Exact dimer ground states of a spin-½ chain with one dimer per cell

Each cell n ∈ ℤ has spins aₙ and bₙ of length ½ (ħ = 1), in that order. With Tₙ = aₙ + bₙ,

H = D + λV, D = Σₙ 0.5 Tₙ², V = Σₙ [bₙ₊₁·Tₙ + aₙ₊₂·Tₙ].

Singlets on these dimers have energy 0. Bracket the range −λ₋ ≤ λ ≤ λ₊ in which no state is lower.

Bounds are rounded outwards (lower ones down, upper ones up). Percentages come from the printed bounds.

If C is a spin, or a sum of spins, outside a dimer of total spin T, and has length at most ℓ, then −r T²/2 ≤ C·T ≤ ℓ T²/2, with r = 1 for ℓ = ½ and ℓ + 1 otherwise, the triplet being the worst case. H ≥ 0 as long as each dimer's term in D pays for its terms in λV.

For λ > 0, the terms of V, grouped by dimer, obey (bₙ₊₁ + aₙ₊₂)·Tₙ ≥ −2 Tₙ²/2, so λ₊ ≥ 1/2.

Any state with ⟨λV⟩ < 0 wins once |λ| > ⟨D⟩/|⟨V⟩|. Trial states that gained little or nothing are left out. As a product state that repeats every cell, couple a₁ with b₂ to a singlet, so that ⟨a₁·b₂⟩ = −3/4. Per cell this has ⟨D⟩ = 3/4 and ⟨V⟩ = −3/4, so λ₊ ≤ 1. The best state of a finite run, with singlets elsewhere, gives λ₊ ≤ 0.8730 on a₁…b₃ (total spin 0), 0.7557 on a₁…b₄ (0), 0.7180 on a₁…b₅ (0) and 0.7030 on a₁…b₆ (0). Sharing each term among its copies in a cluster, equally or optimally, gives these lower bounds on λ₊:

best cluster tried of each length | equal shares | optimized | short of 0.703 by | time
a₁…a₃ | 0.369 | 0.4999 | 29% | 0.02 s
a₁…b₃ | 0.432 | 0.4999 | 29% | 0.03 s
a₁…a₄ | 0.471 | 0.548 | 22% | 0.04 s
a₁…b₄ | 0.464 | 0.5509 | 22% | 0.05 s
a₁…a₅ | 0.520 | 0.605 | 14% | 0.09 s
a₁…b₅ | 0.496 | 0.609 | 13% | 0.2 s
a₁…a₆ | 0.553 | 0.622 | 12% | 0.9 s
a₁…b₆ | 0.521 | 0.623 | 11% | 5 s

So 0.623 ≤ λ₊ ≤ 0.703. The lower bound comes from the row a₁…b₆, and the upper from the finite run a₁…b₆, by separate certificates that are not printed.

For λ < 0, the terms of −V, grouped by dimer, obey −(bₙ₊₁ + aₙ₊₂)·Tₙ ≥ −Tₙ²/2, so λ₋ ≥ 1.

As a product state that repeats every cell, point a₁, b₁ up. Per cell this has ⟨D⟩ = 1 and ⟨V⟩ = 1, so λ₋ ≤ 1. So λ₋ = 1 exactly.